23 particles with the Coulomb repulsion 1/r in a periodic 2D cell

23 identical classical particles lie in a periodic cell of area 23, which is a square. They and their images interact by v(r) = 1/r, in a uniform neutralizing background. Enclose e₀, the least value of the energy per particle e.

Bounds, including those on the frustration, are rounded outwards (lower ones down, upper ones up) after allowing for numerical error, which can move even a round value. Gaps come from the printed bounds.

The edges are 4.796, 4.796, and the wave exp(2πik·x) with indices (n₁ n₂) has k² = q/23, where q = n₁² + n₂². Take Ewald's split v = s + w with s = erfc(√π r)/r, and let a hat denote the Fourier transform. Then e = b + ½ Σ s(r) + ½ Σ m ŵ(k). The first sum is over a particle's partners and images, averaged over particles, and the second over k ≠ 0, with m = |Σ exp(2πik·x)|²/529. The constant is b = [−ŝ(0) − w(0)]/2 = −2. Both sums are nonnegative, so e₀ ≥ −2.0001.

A Bravais lattice fits if its reciprocal basis has integer indices with determinant ±23. The best found are:
basis | q | first three r (partners) | ½ Σ s | ½ Σ m ŵ | e, at most
(4 −3) (1 5) | 25, 26 | 1.043 (2), 1.063 (2), 1.123 (2) | 0.020194 | 0.020194 | −1.95961
(1 4) (5 −3) | 17, 34 | 0.86 (2), 1.216 (2), 1.268 (2) | 0.03933 | 0.03933 | −1.9213
(3 −2) (4 5) | 13, 41 | 0.752 (2), 1.335 (2), 1.474 (2) | 0.0801 | 0.0801 | −1.839
(1 3) (7 −2) | 10, 53 | 0.659 (2), 1.319 (2), 1.518 (2) | 0.15004 | 0.15004 | −1.699
None of 304 numerical descents beats the first.

Following Delsarte and Yudin, move a function g(x) = Σ g_k cos(2πk·x)/23 from the first sum to the second. Both stay nonnegative if g lies below s summed over images and g_k ≥ −ŵ(k), and the bound rises by [g₀ − g(0)]/2. Linear programs find g, and Taylor bounds on boxes prove the inequality. Gaps are relative to the 0.0404 between b and the upper bound. Unused waves have g_k = 0, so their ½ Σ m ŵ is dropped, which is listed for the best trial on the same scale. The relaxed (dual) optimum can give an unused wave an impossible m ≤ −0.002, and the first with k² < 5.5 is named.
q up to | waves | lower bound | gap | dropped | violated | seconds
5 | 20 | −1.9968 | 92% | 50% | m(2 2) = −0.77 | 0.1
13 | 44 | −1.9827 | 57% | 50% | m(4 0) = −0.034 | 0.1
25 | 80 | −1.9777 | 45% | 29% | m(6 0) = −0.097 | 0.3
50 | 160 | −1.96039 | 1.9% | under 0.1% | m(6 4) = −0.19 | 0.3 (second of two passes)
74 | 240 | −1.95995 | 0.84% | under 0.1% | m(9 0) = −0.069 | 0.5
113 | 356 | −1.95995 | 0.84% | under 0.1% | m(9 6) = −0.094 | 0.6
So −1.95995 ≤ e₀ ≤ −1.95961.

Some waves of the best certificate, with m averaged over those related by symmetry (uncertified; 0 means zero within the solvers' tolerance):
indices | number | q | k | ŵ | ŵ + g_k | m, relaxed | m, trial
(1 0) | 4 | 1 | 0.209 | 2.88 | 2.94 | 0 | 0
(1 1) | 4 | 2 | 0.295 | 1.56 | 1.60 | 0 | 0
(2 0) | 4 | 4 | 0.417 | 0.709 | 0.726 | 0 | 0
(2 2) | 4 | 8 | 0.590 | 0.236 | 0.229 | 0 | 0
(3 0) | 4 | 9 | 0.626 | 0.187 | 0.175 | 0 | 0
(3 1) | 8 | 10 | 0.659 | 0.149 | 0.135 | 0 | 0
(3 2) | 8 | 13 | 0.752 | 0.0791 | 0.0615 | 0 | 0
(4 0) | 4 | 16 | 0.834 | 0.0438 | 0.0261 | 0 | 0
(4 1) | 8 | 17 | 0.860 | 0.0362 | 0.0194 | 0 | 0
(3 3) | 4 | 18 | 0.885 | 0.0301 | 0.0138 | 0 | 0
(4 2) | 8 | 20 | 0.933 | 0.0208 | 0.00694 | 0 | 0
(4 3) | 8 | 25 | 1.043 | 0.00860 | 0 | 0.22 | 0.25
(5 0) | 4 | 25 | 1.043 | 0.00860 | 0 | 0.023 | 0
(5 1) | 8 | 26 | 1.063 | 0.00724 | 0 | 0.28 | 0.25
(5 2) | 8 | 29 | 1.123 | 0.00435 | 0 | 0.21 | 0.25
(4 4) | 4 | 32 | 1.180 | 0.00264 | 0 | 0.076 | 0
(5 3) | 8 | 34 | 1.216 | 0.00190 | 0.00067 | 0 | 0
(6 0) | 4 | 36 | 1.251 | 0.00137 | 0.00070 | 0 | 0
(6 1) | 8 | 37 | 1.268 | 0.00116 | 0.00097 | 0 | 0
(6 2) | 8 | 40 | 1.319 | 0.000719 | 0.0014 | 0 | 0
Over all waves, and from unrounded values, the trial's ½ Σ (ŵ + g_k) m is under 1% of the gap, and its pairs' s − g is the rest.

The infinite triangular crystal has e = −1.960516. This cell provably frustrates it, by between 0.00056 and 0.00091 per particle.